Bounding H² instead of H: a cluster–Ising model on a star with three arms

Each site has a spin ½ with Pauli matrices X, Y, Z, and a string is a product of these. Enclose the lowest eigenvalue E₀ of
  (a) H = −2X₁Z₂Z₃Z₄ − 2Z₁X₂ − 2Z₁X₃ − 2Z₁X₄ − X₁X₂ − X₁X₃ − X₁X₄
  (b) H = −3X₁Z₂Z₃Z₄ − 3Z₁X₂ − 3Z₁X₃ − 3Z₁X₄ + X₁X₂ + X₁X₃ + X₁X₄

Bounds are rounded outwards (lower ones down, upper ones up). Percentages come from the rounded numbers as printed.

(a) A sum Σ aP of mutually anticommuting strings squares to Σ a², so it is at least −√(Σ a²). Splitting the terms into such groups,
  −X₁X₂ − 2Z₁X₂ ≥ −√(1 + 4) = −√5
  −X₁X₃ − 2Z₁X₃ ≥ −√(1 + 4) = −√5
  −X₁X₄ − 2Z₁X₄ ≥ −√(1 + 4) = −√5
  −2X₁Z₂Z₃Z₄ ≥ −2
and E₀ ≥ −2 − 3√5 ≥ −8.7083.

In H², only commuting pairs leave cross terms:
  2(−2X₁Z₂Z₃Z₄)(−2Z₁X₂) = 8Y₁Y₂Z₃Z₄
  2(−2X₁Z₂Z₃Z₄)(−2Z₁X₃) = 8Y₁Z₂Y₃Z₄
  2(−2X₁Z₂Z₃Z₄)(−2Z₁X₄) = 8Y₁Z₂Z₃Y₄
  2(−2Z₁X₂)(−2Z₁X₃) = 8X₂X₃
  2(−2Z₁X₂)(−2Z₁X₄) = 8X₂X₄
  2(−2Z₁X₃)(−2Z₁X₄) = 8X₃X₄
  2(−X₁X₂)(−X₁X₃) = 2X₂X₃
  2(−X₁X₂)(−X₁X₄) = 2X₂X₄
  2(−X₁X₃)(−X₁X₄) = 2X₃X₄
So H² = 19 + 8Y₁Y₂Z₃Z₄ + 8Y₁Z₂Y₃Z₄ + 8Y₁Z₂Z₃Y₄ + 10X₂X₃ + 10X₂X₄ + 10X₃X₄.

Grouping again,
  10X₂X₃ + 10X₂X₄ + 10X₃X₄ + 8Y₁Y₂Z₃Z₄ + 8Y₁Z₂Y₃Z₄ + 8Y₁Z₂Z₃Y₄ ≤ 54 (term by term)
Thus H² ≤ 73 and E₀ ≥ −√73 ≥ −8.5441.

For an upper bound, start from the state with Z₁X₂ = Z₁X₃ = Z₁X₄ = X₁Z₂Z₃Z₄ = 1. With c = cos θ and s = sin θ, U = exp(iθG/2) has U†PU = cP + i·sPG if P anticommutes with G. Apply U for
  G = Y₁, c₁ = 12/13, s₁ = −5/13
Only products of the fixed strings have nonzero means in the starting state, so ⟨X₁Z₂Z₃Z₄⟩ = ⟨Z₁X₂⟩ = ⟨Z₁X₃⟩ = ⟨Z₁X₄⟩ = c₁ = 12/13, ⟨X₁X₂⟩ = ⟨X₁X₃⟩ = ⟨X₁X₄⟩ = −s₁ = 5/13. This gives ⟨H⟩ = −2·(12/13) − 2·(12/13) − 2·(12/13) − 2·(12/13) − 5/13 − 5/13 − 5/13 = −111/13 ≤ −8.5384.

Hence −8.5441 ≤ E₀ ≤ −8.5384, a gap of 0.067% of the trial energy's depth below the spectrum's mean (at 0). Numerically (uncertified) E₀ ≈ −8.54400, so the upper bound has all of the slack, but for rounding.

(b) Grouping the terms,
  X₁X₂ − 3Z₁X₂ ≥ −√(1 + 9) = −√10
  X₁X₃ − 3Z₁X₃ ≥ −√(1 + 9) = −√10
  X₁X₄ − 3Z₁X₄ ≥ −√(1 + 9) = −√10
  −3X₁Z₂Z₃Z₄ ≥ −3
and E₀ ≥ −3 − 3√10 ≥ −12.4869.

The cross terms are
  2(−3X₁Z₂Z₃Z₄)(−3Z₁X₂) = 18Y₁Y₂Z₃Z₄
  2(−3X₁Z₂Z₃Z₄)(−3Z₁X₃) = 18Y₁Z₂Y₃Z₄
  2(−3X₁Z₂Z₃Z₄)(−3Z₁X₄) = 18Y₁Z₂Z₃Y₄
  2(−3Z₁X₂)(−3Z₁X₃) = 18X₂X₃
  2(−3Z₁X₂)(−3Z₁X₄) = 18X₂X₄
  2(−3Z₁X₃)(−3Z₁X₄) = 18X₃X₄
  2(X₁X₂)(X₁X₃) = 2X₂X₃
  2(X₁X₂)(X₁X₄) = 2X₂X₄
  2(X₁X₃)(X₁X₄) = 2X₃X₄
So H² = 39 + 18Y₁Y₂Z₃Z₄ + 18Y₁Z₂Y₃Z₄ + 18Y₁Z₂Z₃Y₄ + 20X₂X₃ + 20X₂X₄ + 20X₃X₄.

Grouping again,
  20X₂X₃ + 20X₂X₄ + 20X₃X₄ + 18Y₁Y₂Z₃Z₄ + 18Y₁Z₂Y₃Z₄ + 18Y₁Z₂Z₃Y₄ ≤ 114 (term by term)
Thus H² ≤ 153 and E₀ ≥ −3√17 ≥ −12.3694.

For an upper bound, start from the state with Z₁X₂ = Z₁X₃ = Z₁X₄ = X₁Z₂Z₃Z₄ = 1. Apply U for
  G = Y₁, c₁ = 40/41, s₁ = 9/41
Then ⟨X₁Z₂Z₃Z₄⟩ = ⟨Z₁X₂⟩ = ⟨Z₁X₃⟩ = ⟨Z₁X₄⟩ = c₁ = 40/41, ⟨X₁X₂⟩ = ⟨X₁X₃⟩ = ⟨X₁X₄⟩ = −s₁ = −9/41. This gives ⟨H⟩ = −3·(40/41) − 3·(40/41) − 3·(40/41) − 3·(40/41) − 9/41 − 9/41 − 9/41 = −507/41 ≤ −12.3658.

Hence −12.3694 ≤ E₀ ≤ −12.3658, a gap of 0.029% of the trial energy's depth below the spectrum's mean (at 0). Numerically E₀ ≈ −12.36932, so the upper bound has all of the slack, but for rounding.